Moment hierarchy for the mixed-spin (1, 1/2) Heisenberg model on the simplex-decorated square-octagon lattice, J = (−0.5, 1, 1, 1)

Spins 1 (A sites) and 1/2 (B sites) sit on the infinite square-octagon lattice with every site replaced by a fully connected group of sites, one for each of its bonds. Its 2D cell has twelve sites (A1 to A4, B1 to B8), and A4(0,−1) is A4 shifted by (0,−1) cells. Each cell's 18 bonds form four symmetry classes:
class 1, J₁ = −0.5: A1–B1, A1–B3, A2–B2, A2–B4, A3–B6, A3–B8, A4–B5, A4–B7 (making three-site paths)
class 2, J₂ = 1: B1–B3, B2–B4, B5–B7, B6–B8 (making dimers)
class 3, J₃ = 1: B1–B2, B3–B6, B4–B5, B7–B8 (making dimers)
class 4, J₄ = 1: A1–A4(0,−1), A2–A3(1,0) (making dimers)
H = Σ J Sᵢ·Sⱼ counts each bond once, with ħ = 1. Bound the ground-state energy per site, e.

Bounds and proved ranges are rounded outwards (lower ends down, upper ends up). Gaps and percentages come from the printed numbers.

Let c₁, c₂, c₃, c₄ be the means of ⟨S·S⟩ over each class. Then e = −(1/3)c₁ + (1/3)c₂ + (1/3)c₃ + (1/6)c₄. Squares give a first bound. Their four-spin terms cancel by S×S = iS, and an unbonded pair is given its extreme S·S.
Let S be A1's spin, and L₁ the sum over B1, B3 and L₄ the spin of A4(0,−1). For U = −0.9 S + 0.9 L₁ + 0.3 L₄ + iS×(−0.4 L₁ + L₄) and V = 2.1 + S·(−0.4 L₁ + L₄),
  0 ≤ U†·U + V² = 6.03 − 4.9 S·L₁ + 5.06 S·L₄ + 1.13 L₁² − 1.06 L₁·L₄ + 2.09 L₄².
On average S·L₁ = 2c₁, S·L₄ = c₄, L₁² = 1.5 + 2c₂, L₁·L₄ ≥ −2 and L₄² = 2, so −9.8 c₁ + 2.26 c₂ + 5.06 c₄ ≥ −14.025.
Let S be B1's spin, and L₁ the spin of A1, L₂ the spin of B3 and L₃ the spin of B2. For U = −1.9 S + 0.1 L₁ − 0.4 L₂ − 0.5 L₃ + iS×(−0.2 L₁ + 0.8 L₂ + L₃) and V = 1 + S·(−0.2 L₁ + 0.8 L₂ + L₃),
  0 ≤ U†·U + V² = 3.7075 − 1.62 S·L₁ + 4.88 S·L₂ + 5.7 S·L₃ + 0.04 L₁² − 0.32 L₁·L₂ − 0.4 L₁·L₃ + 0.64 L₂² + 1.6 L₂·L₃ + L₃².
On average S·L₁ = c₁, S·L₂ = c₂, S·L₃ = c₃, L₁² = 2, L₁·L₂ = c₁, L₁·L₃ ≥ −1, L₂² = 0.75, L₂·L₃ ≤ 0.25 and L₃² = 0.75, so −1.94 c₁ + 4.88 c₂ + 5.7 c₃ ≥ −5.8175.
Multiplying by 0.02256 and 0.05786 and adding gives e ≥ −0.65301 + R, with the remainder R = 0.000004 c₁ − 0.00001 c₂ + 0.00354 c₃ + 0.05252 c₄ (rounded away from zero). Since c₁ ≥ −1, c₂ ≤ 1/4, c₃ ≥ −3/4 and c₄ ≥ −2, R ≥ −0.10771. So e ≥ −0.7608.

Any state bounds e from above. These repeat a unit along the given cell vectors, perhaps with commuting or disjoint gates on top, so that interval arithmetic can evaluate them on the infinite lattice.
optimized unit | repeated by | e ≤
twelve unentangled spins | (1,0) (0,1) | −0.375 + 10⁻⁶
twelve spins with 18 commuting gates exp(−iθSᶻSᶻ), one a bond, in local axes | (1,0) (0,1) | −0.5519
one 12-site cluster | (1,0) (0,1) | −0.6441
one 12-site cluster joined by two 3-site gates | (1,0) (0,1) | −0.6441

The matrix ⟨P†Q⟩ over any list of operators is positive semidefinite in every state. A ground state averaged over symmetries keeps its energy, so entries can be equated under translations and 8 point operations, and many vanish or coincide by spin symmetries and time reversal. Optimizing over the remaining entries, or moments, is a semidefinite program, whose dual certificate is verified in interval arithmetic. Lists are centred on A1 and B1, with 1 included, and reach is the sum of an operator's sites' distances from the centre, in bonds. For example, with A1, B1, A4(0,−1) as sites 0 to 2, the matrix's real part, summed over components, includes
P \ Q | S₀ | S₁ | S₂ | iS₀×S₁ | iS₀×S₂
S₀ | 2 | c₁ | c₄ | −c₁ | −c₄
S₁ | c₁ | 3/4 | ⟨S₁·S₂⟩ | c₁ | 0
S₂ | c₄ | ⟨S₁·S₂⟩ | 2 | 0 | c₄
iS₀×S₁ | −c₁ | c₁ | 0 | 1 − (1/2)c₁ | 2⟨S₁·S₂⟩ − Re⟨(S₀·S₁)(S₀·S₂)⟩
iS₀×S₂ | −c₄ | 0 | c₄ | 2⟨S₁·S₂⟩ − Re⟨(S₀·S₁)(S₀·S₂)⟩ | 4 − c₄ − ⟨(S₀·S₂)²⟩

rung | operators added (how many at each centre) | moments | e ≥ | relative gap to −0.6441 | uncertified c₁, c₂, c₃, c₄ | seconds
1 | Sᵢ to reach 1 (4+4) | 7 | −0.9167 | 42% | 0.50, −0.50, −0.75, −2.00 | <0.1
2 | Sᵢ to reach 6 (41+42) | 137 | −0.9167 | 42% | 0.50, −0.50, −0.75, −2.00 | <0.1
3 | Sᵢ·Sⱼ on bonds to reach 6 (17+17) | 195 | −0.7620 | 18% | 0.24, −0.46, −0.58, −2.00 | <0.1
4 | Sᵢ×Sⱼ on bonds to reach 8 (28+27) | 410 | −0.6645 | 3.2% | 0.14, −0.35, −0.54, −1.93 | 0.1
5 | rank-2 SᵢSⱼ on bonds to reach 6 (17+17) | 410 | −0.6645 | 3.2% | 0.14, −0.35, −0.54, −1.93 | 0.1
6 | products of spins two steps apart to reach 4 (42+42) | 880 | −0.6614 | 2.7% | 0.13, −0.34, −0.54, −1.94 | 0.5
7 | three-spin products to reach 3 (28+28) | 1339 | −0.6544 | 1.6% | 0.11, −0.34, −0.54, −1.95 | 1
8 | Sᵢ·Sⱼ on bonds to reach 12 (54+55); Sᵢ×Sⱼ on bonds to reach 14 (74+76); rank-2 SᵢSⱼ on bonds to reach 12 (54+55); products of spins two steps apart to reach 7 (90+90); three-spin products to reach 8 (80+80) | 4497 | −0.6534 | 1.4% | 0.10, −0.34, −0.54, −1.96 | 35
Rank 2 is the symmetric traceless part of the tensor product, and pairs two steps apart get all three products. Three-spin products live on connected triples, as Sᵢ(Sⱼ·Sₖ) and Sᵢ·(Sⱼ×Sₖ). The levels of a two-arm star require c₂ + c₃ ≥ −1, but rungs 1, 2 and 3 have −1.25, −1.25 and −1.04. Rung 4 has −0.89.

Starting from rung 7's −0.6544, each group of operators is either dropped or extended by one shell, and the extensions' gains were used to choose rung 8:
operators | e ≥ if dropped | next reach (how many) | moments | e ≥ if extended
Sᵢ | −0.6585 | 7 (56+57) | 1572 | −0.6544
Sᵢ·Sⱼ on bonds | −0.6548 | 7 (25+25) | 1416 | −0.6542
Sᵢ×Sⱼ on bonds | −0.6603 | 9 (38+36) | 1529 | −0.6541
rank-2 SᵢSⱼ on bonds | −0.6544 | 7 (25+25) | 1416 | −0.6544
products of spins two steps apart | −0.6547 | 5 (48+48) | 1417 | −0.6544
three-spin products | −0.6614 | 4 (36+36) | 1468 | −0.6543
Dropping three-spin products costs most, 0.007 or 68% of that rung's gap. Adding Sᵢ·Sⱼ on bonds gained 0.1547 at first, but only 0.0004 of that is lost by dropping them now.

Rung 8 raises the −0.7608 worked out above to −0.6534, with a separate certificate that isn't printed. So −0.6534 ≤ e ≤ −0.6441, which is 0.2691 to 0.2784 below the unentangled state's −0.375. Diagonalizing 12 sites with periods (1,0) (0,1) gives an uncertified −0.6545, which the lower bound rules out for the infinite lattice. Minimizing and maximizing a mean under rung 7 and e ≤ −0.6441 bounds it too.
symmetry-averaged mean | rung 8, uncertified | best trial state | proved range
c₁ | 0.103 | 0.041 | 0.021 to 0.201
c₂ | −0.337 | −0.397 | −0.557 to −0.132
c₃ | −0.542 | −0.502 | not run
c₄ | −1.956 | −1.984 | −1.998 to −1.849
S·S on A1–B2 (2 steps) | −0.096 | not run | −0.235 to 0.035
S·S on A1–B5(0,−1) (2 steps) | −0.112 | not run | −0.234 to −0.021
S·S on A1–B4 (3 steps) | 0.012 | not run | −0.169 to 0.193
S·S on A1–B4(0,−1) (3 steps) | 0.086 | not run | not run
S·S on A1–B5 (4 steps) | −0.024 | not run | not run

At other values of J₄, rung 7 and a state with commuting gates, its repeating unit and angles chosen afresh for each row, give these bounds, beside the rung's uncertified means:
J₄ | e ≥ | e ≤ | relative gap | c₁ | c₂ | c₃ | c₄ | S·S on A1–B2
0.25 | −0.4133 | −0.3522 | 17% | 0.16 | −0.29 | −0.56 | −1.88 | −0.14
0.5 | −0.4927 | −0.4180 | 18% | 0.14 | −0.31 | −0.55 | −1.92 | −0.12
0.75 | −0.5732 | −0.4849 | 18% | 0.12 | −0.33 | −0.55 | −1.94 | −0.11
1.25 | −0.7360 | −0.6190 | 19% | 0.10 | −0.35 | −0.54 | −1.96 | −0.08
1.5 | −0.8179 | −0.6863 | 19% | 0.09 | −0.36 | −0.53 | −1.97 | −0.08
2 | −0.9824 | −0.8208 | 20% | 0.07 | −0.37 | −0.52 | −1.98 | −0.06